Replacing the long-range repulsion in calicene by a short-range lower bound

The molecule is C₈H₆, with the SMILES C1=CC(=C2C=C2)C=C1. Its eight carbons, numbered in that order, have one π orbital each, and the nine bonds are 1–2–3–4–5–6, 7–8, 1–8, 3–7 and 4–6. The Hamiltonian is H = −Σ tᵢⱼhᵢⱼ + U Σ nᵢ↑nᵢ↓ + Σ Vᵢⱼ(nᵢ − 1)(nⱼ − 1), where hᵢⱼ = Σσ (c†ᵢσ cⱼσ + h.c.) hops along a bond. The hopping tᵢⱼ is 2.6 eV on 1–2, 3–4, 5–6 and 7–8, and 2.2 eV on the other bonds, with U = 11.26 eV. The geometry is idealized as flat, with bonds of 1.4 Å, regular rings and radial bonds from the rings; 2–3–4–5 is trans. The last sum has each pair of atoms once. At r Å apart, Vᵢⱼ is Ohno's form U/√(1 + (Ur/14.4)²) rounded to 0.01 eV, which at the shortest distances gives 7.59 eV at 1.40 Å, 5.54 eV at 2.265 Å and 5.14 eV at 2.49 Å.

E₀ is the lowest energy of this finite Pariser–Parr–Pople model with eight π electrons. How much of the repulsion can a short-range model keep, while staying below it as an operator?

Bounds are rounded outwards (lower ones down, upper ones up), and the uniform repulsion W is rounded down. Errors come from the printed numbers.

Up to one-body terms the repulsion is ½Σᵢⱼ Vᵢⱼnᵢnⱼ, with Vᵢᵢ = U. Its rows for inequivalent atoms are:
atom 1: 11.26, 7.59, 5.54, 3.75, 2.81, 2.92, 5.54, 7.59
atom 2: 7.59, 11.26, 7.59, 5.14, 3.51, 3.90, 5.54, 5.54
atom 3: 5.54, 7.59, 11.26, 7.59, 4.81, 4.81, 7.59, 5.54
atom 4: 3.75, 5.14, 7.59, 11.26, 7.59, 7.59, 5.14, 3.75
atom 5: 2.81, 3.51, 4.81, 7.59, 11.26, 7.59, 3.90, 2.92

Put xᵢ = nᵢ − ρᵢ, with ρ = (1.03, 1.06, 1.09, 0.93, 0.9, 0.9, 1.06, 1.03) rounded from the symmetry-averaged density of H's numerical ground state, so that Σxᵢ = 0; all eigenvalues below are on such neutral vectors. If V − W is positive semidefinite on them, dropping ½x·(V − W)x can only lower the energy. This is Onsager's argument, and it leaves the repulsion W and a one-body potential. The simpler model's ground state, tried in the full H, also gives an upper bound. A uniform on-site W can be as large as V's least eigenvalue, 1.916 eV, whose charge pattern is (0.10, −0.33, 0.69, −0.50, 0.14, 0.14, −0.33, 0.10). With W = 1.91 eV, the dropped term's mean in H's numerical ground state is spread over V's eigenvectors as follows.

eigenvalue v | ⟨x²⟩ along it | ½(v − 1.91)⟨x²⟩
1.916 | 0.6599 | 0.002
2.393 | 0.7329 | 0.177
3.249 | 0.4462 | 0.299
3.635 | 0.6460 | 0.557
6.886 | 0.3080 | 0.766
7.032 | 0.1762 | 0.451
16.286 | 0.1003 | 0.721

A small semidefinite program then chooses, for each of two ranges, a W that is positive semidefinite on neutral vectors and makes that mean nearly least, and V − W ⪰ 0 is checked exactly after rounding. The table has one entry of each symmetry class where some W isn't 0.

atom or pair | V | W on-site | W up to one bond
1 | 11.26 | 2.09 | 5.33
2 | 11.26 | 2.75 | 4.71
3 | 11.26 | 0.95 | 3.35
4 | 11.26 | 2.24 | 5.12
5 | 11.26 | 3.44 | 9.39
1–2 | 7.59 | 0 | 1.77
1–8 | 7.59 | 0 | 1.75
2–3 | 7.59 | 0 | 1.02
3–4 | 7.59 | 0 | 0.69
4–5 | 7.59 | 0 | 3.90
5–6 | 7.59 | 0 | 5.88

Each interacting model's energy is certified by Cholesky factorization in every spin sector, in about 2.6 s. The best determinant found gives −17.329 eV, which is 1.059 eV above the last row's upper bound. Errors are measured from that bound, as shares of this correlation energy.

W | largest eigenvalue of V − W | dropped term's mean in H's state | Σ⟨nᵢ↑nᵢ↓⟩ in the simpler model | E₀ ≥ | E₀ ≤ | lower bound's error
none (Hartree) | 16.29 | 5.905 | 2.02 | −25.344 | −17.237 | 657%
uniform on-site | 14.38 | 2.973 | 1.79 | −21.771 | −17.888 | 319%
on-site | 13.52 | 2.151 | 1.71 | −20.860 | −17.986 | 233%
up to one bond | 4.12 | 0.547 | 1.60 | −18.968 | −18.352 | 55%
all of V | 0.00 | 0.000 | 1.55 | −18.389 | −18.388 | –

Cutting V off in the fluctuations x, while keeping the one-body potential, isn't safe. Taking U alone or U and the bonds' Vᵢⱼ as W leaves least eigenvalues of −9.34 and −10.13 eV in V − W, and gives energies of about −10.496 and −19.475 eV, the first of which is above E₀.